Free energy of a mixed-spin Heisenberg cluster on an open chain of 3

Quantum spins a, c of size 2 and b of size 3/2 have H = ΣJ S·S′ = a·b + b·c. With ħ and Boltzmann's constant 1, bound F = −T ln Z at T = 2.

Bounds are rounded outwards (lower ones down, upper ones up), and the gaps between them come from the printed numbers.

There are 5² × 4 = 100 states. With X = S(S + 1) = 6 and 15/4, the means mₙ of Hⁿ over them are m₁ = 0, m₂ = ΣJ²XX′/3 = (2×(15/4)×6)/3 = 15 and, with no triangles, m₃ = −ΣJ³XX′/6 = −(2×(15/4)×6)/6 = −15/2. Exact integer traces give the next ones as 1947/4, −6075/8, 314739/16, −1802451/32.

Adding angular momenta, b·(a + c) ≥ −15/2, so H ≥ −15/2. Parallel spins give the ceiling 6.

Z/100 is the mean over the spectrum of φ(x) = exp(−(1/2)x), whose derivatives alternate in sign. A Gauss, Radau or Lobatto rule replaces the spectrum by a few weighted nodes with the same first K moments. It fixes none, one or both of those two ends as nodes, and the others are the roots of an orthogonal polynomial. By Hermite's remainder it overestimates Z if it has a node at −15/2, and otherwise underestimates it.
K = 2: Radau gives (4/19) φ(−15/2) + (15/19) φ(2) ≈ 8.952 + 0.290, so F ≥ −13.658.
   Radau gives (12/17) φ(−5/2) + (5/17) φ(6) ≈ 2.4638 + 0.0146, so F ≤ −11.025.
K = 3: Lobatto gives (8/63) φ(−15/2) + (60/91) φ(−1/2) + (25/117) φ(6) ≈ 5.3995 + 0.8466 + 0.0106, so F ≥ −12.878.
   Gauss, from the roots of 2x² + x − 30, gives 0.4678 φ((−1 − √241)/4) + 0.5322 φ((−1 + √241)/4) ≈ 3.691 + 0.087, so F ≤ −11.868.
K = 4: Radau, from the roots of 50x² − 147x − 406, gives (344/3509) φ(−15/2) + 0.5431 φ(−1.736) + 0.3589 φ(4.676) ≈ 4.168 + 1.294 + 0.035, so F ≥ −12.619.
   Radau, from the roots of 20x² + 96x − 85, gives 0.26763 φ(−5.5639) + 0.55483 φ(0.7639) + (215/1211) φ(6) ≈ 4.322 + 0.379 + 0.009, so F ≤ −12.309.
K = 5: Lobatto, from the roots of 1280x² + 1390x − 7817, gives 0.078607 φ(−15/2) + 0.36711 φ(−3.0732) + 0.4007 φ(1.987) + 0.1536 φ(6) ≈ 3.342 + 1.707 + 0.148 + 0.008, so F ≥ −12.510.
   Gauss, from the roots of 1720x³ + 2690x² − 54469x − 27450, gives 0.19020 φ(−6.2335) + 0.5295 φ(−0.4957) + 0.2803 φ(5.165) ≈ 4.293 + 0.678 + 0.021, so F ≤ −12.426.
K = 6: Radau, from the roots of x³ − 2.56144x² − 19.5394x + 17.5389, gives 0.070626 φ(−15/2) + 0.276605 φ(−3.79837) + 0.4321 φ(0.8359) + 0.2207 φ(5.524) ≈ 3.0031 + 1.8478 + 0.2845 + 0.0139, so F ≥ −12.489.
   Radau, from the roots of x³ + 6.0358x² − 10.203x − 34.964, gives 0.132615 φ(−6.78006) + 0.41154 φ(−1.9290) + 0.3132 φ(2.673) + 0.1426 φ(6) ≈ 3.9343 + 1.0797 + 0.0823 + 0.0071, so F ≤ −12.470.

Twenty traces took <0.01 s. Gaps are relative to −T ln 100 − F, which is 3.27 at the last row's midpoint.
K | F ≥ | F ≤ | gap
6 | −12.489 | −12.470 | 0.58%
7 | −12.4829 | −12.4793 | 0.11%
8 | −12.48218 | −12.48168 | 0.015%
9 | −12.481937 | −12.481856 | 0.0025%
10 | −12.481918 | −12.481906 | 0.00037%
11 | −12.4819134 | −12.4819119 | 4.6×10⁻⁵%
For the lower bound at K = 6, the bond-by-bond floor −9 gives −12.510.

Lieb's coherent-state bounds put Z/100 between those of classical spins of lengths S and S + 1. On this tree they are products of sinh(u)/u over bonds, where u is |J|/T times the two lengths. The shorter spins have u = 3/2 (×2) and the longer ones 15/4 (×2), so −16.15 ≤ F ≤ −10.61.

The susceptibility has χT = tr M²e^(−H/T)/Z, with M = ΣSᶻ. The same rules bound that trace, on the spectrum weighted by M², and it is divided by the opposite bound on Z. The mean of M² over all states is ΣX/3 = 21/4, that of M²H is (2/9)ΣJXX′ = 10, and higher powers of H give 375/4, 2201/8, 47763/16, 245117/32. With K = 12:
T | F ≥ | F ≤ | χT ≥ | χT ≤
8 | −37.783 | −37.782 | 4.153 | 4.154
4 | −20.254 | −20.253 | 3.429 | 3.430
2 | −12.482 | −12.481 | 2.843 | 2.844
1 | −9.505 | −9.504 | 2.743 | 2.744
1/2 | −8.414 | −8.412 | 2.85 | 2.88